Rydberg blockade on a 5×3 array, at detuning Δ = 2

15 atoms sit on a square grid of spacing 1:
  1  2  3
  4  5  6
  7  8  9
 10 11 12
 13 14 15
A radius of 1.6 blockades 38 pairs. No such pair may be doubly excited. In units of half the Rabi frequency, H = −Σ σˣᵢ − Δk on the allowed configurations, where k counts excited atoms and Δ = 2. Bound the lowest energy E₀.

Bounds, including those on Hψ/ψ, ⟨k⟩ and the cliques' levels, are rounded outwards (lower ones down, upper ones up). Widths come from the printed bounds.

Keeping the blockade only inside the cliques {1,4}, {2,3,5,6}, {7}, {8,9,11,12}, {10,13,14}, {15} enlarges the space, which can only lower the energy. Each clique is then a superatom whose drive grows as √size, with lowest level −(2 + √(4 + 4×4))/2 > −3.237, −(2 + √(4 + 4×3))/2 = −3, −(2 + √(4 + 4×2))/2 > −2.733 and −(2 + √(4 + 4×1))/2 > −2.415, so E₀ ≥ −2×3.237 − 3 − 2.733 − 2×2.415 = −17.037.

Off-diagonal elements are ≤ 0, so E₀ ≥ min Hψ/ψ for any ψ > 0 (Barta). The N(k) configurations with k excitations leave at most F(k) atoms free to be excited. Take ψ = 1.15ᵏ. Then Hψ/ψ (last column) is lowest for an excited set that leaves the most free:
k | N | such a set | its free atoms | F | −k/1.15 − 2k − 1.15F ≥
0 | 1 | {} | {1…15} | 15 | −17.25
1 | 15 | {1} | {3,6…15} | 11 | −15.52
2 | 67 | {1,3} | {7…15} | 9 | −16.09
3 | 105 | {1,3,7} | {9,12,13,14,15} | 5 | −14.36
4 | 65 | {1,3,7,9} | {13,14,15} | 3 | −14.93
5 | 15 | {1,3,7,9,13} | {15} | 1 | −15.5
6 | 1 | {1,3,7,9,13,15} | {} | 0 | −17.22
So this ψ gives E₀ ≥ −17.25. From above, ψ = 3.8ᵏ weights the rows by N×14.44ᵏ, mostly k = 3 (1.46%), k = 4 (13.06%), k = 5 (43.52%) and k = 6 (41.89%). The unrounded weights give ⟨k⟩ ≥ 5.257, so E₀ ≤ −(2 + 2/3.8)⟨k⟩ ≤ −13.28.

Now let ψ be any function of k. Barta gives E₀ ≥ −15.33 if every ratio r(k) = ψ(k+1)/ψ(k) has F(k)r(k) ≤ 15.33 − 2k − k/r(k−1). Rounding each down:
  r(0) = 15.33/15 → 1.022
  r(1) = (15.33 − 2 − 1/1.022)/11 → 1.1228
  r(2) = (15.33 − 4 − 2/1.1228)/9 → 1.0609
  r(3) = (15.33 − 6 − 3/1.0609)/5 → 1.3004
  r(4) = (15.33 − 8 − 4/1.3004)/3 → 1.418
  r(5) = (15.33 − 10 − 5/1.418)/1 → 1.8039
and finally 15.33 − 12 − 6/1.8039 ≈ 0.0039 ≥ 0. This is a tridiagonal eigenproblem with squared off-diagonals (k+1)F(k) = 15, 22, 27, 20, 15, 6. Rayleigh's upper bound replaces F(k) by its mean (k+1)N(k+1)/N(k), giving 15, 2²×67/15 ≈ 17.9, 3²×105/67 ≈ 14.1, 4²×65/105 ≈ 9.90, 5²×15/65 ≈ 5.77, 6²×1/15 ≈ 2.40.

Or each excited atom brings its own factor:
atoms | neighbours | factor | true occupation ≈
1, 3, 13, 15 | 1: {2,4,5} | 1.92 | 0.84
2, 14 | 2: {1,3,4,5,6} | 0.33 | 0.003
4, 6, 10, 12 | 4: {1,2,5,7,8} | 0.56 | 0.004
7, 9 | 7: {4,5,8,10,11} | 1.92 | 0.83
5, 11 | 5: {1,2,3,4,6,7,8,9} | 0.18 | <0.0001
8 | 8: {4,5,6,7,9,10,11,12} | 0.33 | 0.004
Of the 269 configurations, none is worse than the first of these three:
  {4,6,10,12} excited, none free: −8 − 4/0.56 ≥ −15.143
  {1,6,7,12,13} excited, none free: −10 − 3/1.92 − 2/0.56 ≥ −15.134
  {4,6,11} excited, none free: −6 − 2/0.56 − 1/0.18 ≥ −15.127
So E₀ ≥ −15.143, against −17.25 with one factor.

Barta's and Rayleigh's bounds, each optimized separately, with parameters counted after symmetry and widths relative to the 2.5467 that driving provably gains below −12:
  ψ(k), from the two tridiagonal eigenvalues (6 parameters): [−15.3293, −13.3683], 77%
  a factor per excited atom (6 parameters): [−15.1224, −14.5433], 23%
  × a function of k (11 parameters): [−14.6976, −14.5447], 6.0%
  × a factor per free atom (16 parameters): [−14.5637, −14.5466], 0.67%
  × pair factors at distance 2 in the blockade graph (27 parameters, 0.1 s): [−14.5532, −14.5466], 0.26%
  eigenvector (all 269 configurations): [−14.5468, −14.5467]

Eigenvectors also give E₀ ≥ −13.3144 at Δ = 1.75 and −15.8231 at 2.25. By concavity in Δ, the ground state's ⟨k⟩ lies between 4(14.5467 − 13.3144) = 4.9292 and 4(15.8231 − 14.5467) = 5.1056.